Weighted Anderson clusters for a spin-½ Heisenberg strip with four sites and one square per cell

Each cell n ∈ ℤ has spins aₙ, bₙ, cₙ and dₙ of length ½ (ħ = 1), and

H = Σₙ [aₙ·bₙ + aₙ·cₙ + aₙ·aₙ₊₁ + bₙ·dₙ + cₙ·dₙ].

Bound the ground-state energy per cell, e, by sharing each coupling among its copies in a finite cluster, equally and then optimally.

Gaps and percentage ranges come from the printed, rounded bounds, and the ranges are rounded outwards (lower ends down, upper ends up).

If the translates of K add up to H, then e is at least K's lowest level. All bounds are verified and rounded outwards. On the consecutive sites a₁, b₁, c₁, d₁, a₂ (written a₁…a₂), equal shares give

K = a₁·b₁ + a₁·c₁ + a₁·a₂ + b₁·d₁ + c₁·d₁.

The sectors of K begin at −2.202 for total spin ½ (5 multiplets), −0.991 for 3/2 (4) and 1.25 for 5/2 (1). The lowest is a root of 64λ³ + 208λ² + 140λ − 17. So e ≥ −2.202.

On a₁…a₃, equal shares give

K = (1/2) (a₁·b₁ + a₂·b₂ + a₁·c₁ + a₂·c₂ + a₁·a₂ + a₂·a₃ + b₁·d₁ + b₂·d₂ + c₁·d₁ + c₂·d₂).

The sectors of K begin at −2.14301 for total spin ½ (42 multiplets), −1.715 for 3/2 (48), −1.060 for 5/2 (27), −0.119 for 7/2 (8) and 1.25 for 9/2 (1). So e ≥ −2.144.

The lowest multiplet has ⟨a₁·b₁⟩ = −0.48 and ⟨a₂·b₂⟩ = −0.38; ⟨a₁·c₁⟩ = −0.48 and ⟨a₂·c₂⟩ = −0.38; ⟨a₁·a₂⟩ = −0.18 and ⟨a₂·a₃⟩ = −0.40; ⟨b₁·d₁⟩ = −0.499 and ⟨b₂·d₂⟩ = −0.493; ⟨c₁·d₁⟩ = −0.499 and ⟨c₂·d₂⟩ = −0.493. To first order, moving part of a positive coupling to a copy with a higher mean raises the level. Optimizing and rounding gives

K = 0.1 a₁·b₁ + 0.9 a₂·b₂ + 0.1 a₁·c₁ + 0.9 a₂·c₂ + 0.5 a₁·a₂ + 0.5 a₂·a₃ + 0.1 b₁·d₁ + 0.9 b₂·d₂ + 0.1 c₁·d₁ + 0.9 c₂·d₂.

The sectors of K begin at −2.107 for total spin ½, −2.018 for 3/2, −1.832 for 5/2, −0.763 for 7/2 and 1.25 for 9/2. So e ≥ −2.107.

Matrix-product states of bond dimension χ give e ≤ −1.763 (χ = 2), −2.047 (χ = 4), −2.0844 (χ = 8) and −2.0857 (χ = 16 to 48). For 13 of the 30 clusters tried, picked by their results, the table has the lower bound with equal shares, that level's total spin, and the bound with optimized shares. A gap is the distance to −2.0857 as a fraction of |e| ≈ 2.0857.

cluster | spins | states | equal shares | total spin | gap | optimized | gap | time
a₁…a₂ | 5 | 32 | −2.202 | ½ | 5.6% | −2.202 | 5.6% | 0.01 s
d₁…a₃ | 6 | 64 | −2.202 | degenerate | 5.6% | −2.202 | 5.6% | 0.01 s
a₁…c₂ | 7 | 128 | −2.196 | ½ | 5.3% | −2.194 | 5.2% | 0.01 s
a₁…d₂ | 8 | 256 | −2.194 | 0 | 5.2% | −2.194 | 5.2% | 0.01 s
a₁…a₃ | 9 | 512 | −2.144 | ½ | 2.8% | −2.107 | 1.0% | 0.03 s
b₁…b₃ | 9 | 512 | −2.324 | ½ | 11% | −2.202 | 5.6% | 0.03 s
c₁…c₃ | 9 | 512 | −2.363 | ½ | 13% | −2.194 | 5.2% | 0.05 s
d₁…d₃ | 9 | 512 | −2.194 | ½ | 5.2% | −2.194 | 5.2% | 0.01 s
d₁…a₄ | 10 | 1024 | −2.144 | degenerate | 2.8% | −2.107 | 1.0% | 0.1 s
a₁…c₃ | 11 | 2048 | −2.136 | ½ | 2.4% | −2.106 | 0.97% | 0.2 s
a₁…d₃ | 12 | 4096 | −2.135 | 0 | 2.4% | −2.106 | 0.97% | 0.4 s
a₁…a₄ | 13 | 8192 | −2.125 | ½ | 1.9% | −2.0940 | 0.40% | 0.4 s
d₁…a₅ | 14 | 16384 | −2.125 | degenerate | 1.9% | −2.0940 | 0.40% | 3 s

So −2.0940 ≤ e ≤ −2.0857. The lower bound comes from the row a₁…a₄, by a separate certificate that is not printed. Optimized, a₁…a₃ already beats the −2.125 of 13 spins with equal shares. The cluster b₁…b₃, which cuts a₁·b₁, a₁·c₁, a₁·a₂ on the left and a₃·c₃, a₃·a₄, b₃·d₃ on the right, leaves an optimized gap of 0.1163, which is 5.5 times the 0.0213 of a₁…a₃, which cuts a₀·a₁ on the left and a₃·b₃, a₃·c₃, a₃·a₄ on the right.

On a₁…a₄, the rounded shares below, listed from left to right, prove e ≥ −2.0941. This cluster's −2.0940 in the table above uses the shares before rounding. At the optimum, some state of the lowest level gives all copies of a term one mean. The means are uncertified.

term | copies' means at equal shares | new shares | common mean at the optimum | trial state
aₙ·bₙ | −0.48, −0.45, −0.39 | 0.05, 0.5, 0.45 | −0.448 | −0.456
aₙ·cₙ | −0.48, −0.45, −0.39 | 0.05, 0.5, 0.45 | −0.448 | −0.456
aₙ·aₙ₊₁ | −0.18, −0.17, −0.40 | 0.27, 0.51, 0.22 | −0.204 | −0.177
bₙ·dₙ | −0.50, −0.50, −0.49 | 0.04, 0.49, 0.47 | −0.497 | −0.499
cₙ·dₙ | −0.50, −0.50, −0.49 | 0.04, 0.49, 0.47 | −0.497 | −0.499

The classical energy is −1.25, so fluctuations deepen it by 66.8 to 67.6%. Linear spin-wave theory gives −1.9291, above [−2.0940, −2.0857].

With coupling J on cₙ·dₙ, the cluster a₁…a₃ has these rounded best shares. The upper bounds use χ ≤ 16.

J | equal-share bound | shares of aₙ·bₙ | aₙ·cₙ | aₙ·aₙ₊₁ | bₙ·dₙ | cₙ·dₙ | e ≥ | e ≤
0.25 | −1.844 | 0.2, 0.8 | 0.1, 0.9 | 0.5, 0.5 | 0.2, 0.8 | 0, 0.25 | −1.807 | −1.779
0.5 | −1.926 | 0.15, 0.85 | 0.15, 0.85 | 0.55, 0.45 | 0.15, 0.85 | 0.05, 0.45 | −1.890 | −1.864
1.5 | −2.415 | 0.1, 0.9 | 0.1, 0.9 | 0.5, 0.5 | 0.1, 0.9 | 0.2, 1.3 | −2.379 | −2.356
2 | −2.720 | 0.1, 0.9 | 0.15, 0.85 | 0.55, 0.45 | 0.1, 0.9 | 0.25, 1.75 | −2.682 | −2.661